Kerr modes with pair hopping on an open chain of three sites

The a are boson annihilation operators, with no limit on the numbers n = a†a. Enclose the lowest eigenvalue E₀ of
  (a) H = −2a₁†a₁ − 2a₂†a₂ − 8a₃†a₃ + 5a₁†²a₁² + 5a₂†²a₂² + 6a₃†²a₃² − (6a₁² + 8a₂² + 6a₃² + a₂†²a₁² + 2a₃†²a₂² + h.c.)
  (b) H = −2a₂†a₂ − 4a₃†a₃ + 6a₁†²a₁² + 6a₂†²a₂² + 6a₃†²a₃² − (12a₁² + 12a₂² + 12a₃² + 2a₂†²a₁² + a₃†²a₂² + h.c.)
  (c) H = −2a₁†a₁ − 2a₂†a₂ − 2a₃†a₃ + 3a₁†²a₁² + 4a₂†²a₂² + 3a₃†²a₃² − (12a₁² + 8a₂² + 12a₃² + a₂†²a₁² + a₃†²a₂² + h.c.)
  (d) H = −4a₁†a₁ − 4a₂†a₂ − 4a₃†a₃ + 6a₁†²a₁² + 5a₂†²a₂² + 6a₃†²a₃² − (8a₁² + 4a₂² + 8a₃² + 2a₂†²a₁² + 2a₃†²a₂² + h.c.)

Bounds are rounded outwards (lower ones down, upper ones up). Percentages come from the rounded numbers as printed.

(a) With |A|² = A†A, put each term that changes the n's into a square:
  (1/6)|3a₁² − 2a₂²|² = (3/2)a₁†²a₁² + (2/3)a₂†²a₂² − (a₂†²a₁² + h.c.)
  (1/10)|4a₂² − 5a₃²|² = (8/5)a₂†²a₂² + (5/2)a₃†²a₃² − (2a₃†²a₂² + h.c.)
  3|−2 + a₁²|² = 12 + 3a₁†²a₁² − (6a₁² + h.c.)
  (4/15)|−10 + 3a₂²|² = 80/3 + (12/5)a₂†²a₂² − (8a₂² + h.c.)
  2|−3 + a₃²|² = 18 + 2a₃†²a₃² − (6a₃² + h.c.)
Since a†²a² = n(n − 1), what is left is −170/3 and a function of each whole number n:
  (1/2)n₁(n₁ − 1) − 2n₁ ≥ −3, at n₁ = 2
  (1/3)n₂(n₂ − 1) − 2n₂ ≥ −4, at n₂ = 3
  (3/2)n₃(n₃ − 1) − 8n₃ ≥ −15, at n₃ = 3
The squares are nonnegative, so adding all this gives E₀ ≥ −236/3 ≥ −78.6667.

For an upper bound, take coherent states with α = (1.4, 1.8, 1.6), which replace each a and a† by its α. Then ⟨H⟩ = −2·1.96 − 2·3.24 − 8·2.56 + 5·3.8416 + 5·10.4976 + 6·6.5536 − 12·1.96 − 16·3.24 − 12·2.56 − 2·6.3504 − 4·8.2944 = −71.8208.

Hence −78.6667 ≤ E₀ ≤ −71.8208, a gap of 9.5% of the trial energy's depth below the vacuum (at 0).

(b) Take
  (1/10)|5a₁² − 4a₂²|² = (5/2)a₁†²a₁² + (8/5)a₂†²a₂² − (2a₂†²a₁² + h.c.)
  (1/12)|3a₂² − 4a₃²|² = (3/4)a₂†²a₂² + (4/3)a₃†²a₃² − (a₃†²a₂² + h.c.)
  (6/7)|−7 + 2a₁²|² = 42 + (24/7)a₁†²a₁² − (12a₁² + h.c.)
  (6/7)|−7 + 2a₂²|² = 42 + (24/7)a₂†²a₂² − (12a₂² + h.c.)
  4|−3 + a₃²|² = 36 + 4a₃†²a₃² − (12a₃² + h.c.)
What is left is −120 and
  (1/14)n₁(n₁ − 1) ≥ 0, at n₁ = 0
  (31/140)n₂(n₂ − 1) − 2n₂ ≥ −39/7, at n₂ = 5
  (2/3)n₃(n₃ − 1) − 4n₃ ≥ −8, at n₃ = 3
So E₀ ≥ −935/7 ≥ −133.5715.

For an upper bound, take coherent states with α = (1.8, 2, 1.8). Then ⟨H⟩ = −2·4 − 4·3.24 + 6·10.4976 + 6·16 + 6·10.4976 − 24·3.24 − 24·4 − 24·3.24 − 4·12.96 − 2·12.96 = −128.2688.

Hence −133.5715 ≤ E₀ ≤ −128.2688, a gap of 4.1% of the trial energy's depth below the vacuum (at 0).

(c) Take
  (1/20)|4a₁² − 5a₂²|² = (4/5)a₁†²a₁² + (5/4)a₂†²a₂² − (a₂†²a₁² + h.c.)
  (1/20)|5a₂² − 4a₃²|² = (5/4)a₂†²a₂² + (4/5)a₃†²a₃² − (a₃†²a₂² + h.c.)
  2|−6 + a₁²|² = 72 + 2a₁†²a₁² − (12a₁² + h.c.)
  (4/3)|−6 + a₂²|² = 48 + (4/3)a₂†²a₂² − (8a₂² + h.c.)
  2|−6 + a₃²|² = 72 + 2a₃†²a₃² − (12a₃² + h.c.)
What is left is −192 and
  (1/5)n₁(n₁ − 1) − 2n₁ ≥ −6, at n₁ = 5
  (1/6)n₂(n₂ − 1) − 2n₂ ≥ −7, at n₂ = 6
  (1/5)n₃(n₃ − 1) − 2n₃ ≥ −6, at n₃ = 5
So E₀ ≥ −211.

For an upper bound, take coherent states with α = (2.4, 2.4, 2.4). Then ⟨H⟩ = −2·5.76 − 2·5.76 − 2·5.76 + 3·33.1776 + 4·33.1776 + 3·33.1776 − 24·5.76 − 16·5.76 − 24·5.76 − 2·33.1776 − 2·33.1776 = −204.1344.

Hence −211 ≤ E₀ ≤ −204.1344, a gap of 3.4% of the trial energy's depth below the vacuum (at 0).

(d) Take
  (1/10)|5a₁² − 4a₂²|² = (5/2)a₁†²a₁² + (8/5)a₂†²a₂² − (2a₂†²a₁² + h.c.)
  (1/10)|4a₂² − 5a₃²|² = (8/5)a₂†²a₂² + (5/2)a₃†²a₃² − (2a₃†²a₂² + h.c.)
  (8/3)|−3 + a₁²|² = 24 + (8/3)a₁†²a₁² − (8a₁² + h.c.)
  (2/7)|−7 + 2a₂²|² = 14 + (8/7)a₂†²a₂² − (4a₂² + h.c.)
  (8/3)|−3 + a₃²|² = 24 + (8/3)a₃†²a₃² − (8a₃² + h.c.)
What is left is −62 and
  (5/6)n₁(n₁ − 1) − 4n₁ ≥ −7, at n₁ = 3
  (23/35)n₂(n₂ − 1) − 4n₂ ≥ −284/35, at n₂ = 4
  (5/6)n₃(n₃ − 1) − 4n₃ ≥ −7, at n₃ = 3
So E₀ ≥ −2944/35 ≥ −84.1143.

For an upper bound, take coherent states with α = (1.6, 1.8, 1.6). Then ⟨H⟩ = −4·2.56 − 4·3.24 − 4·2.56 + 6·6.5536 + 5·10.4976 + 6·6.5536 − 16·2.56 − 8·3.24 − 16·2.56 − 4·8.2944 − 4·8.2944 = −76.504.

Hence −84.1143 ≤ E₀ ≤ −76.504, a gap of 9.9% of the trial energy's depth below the vacuum (at 0).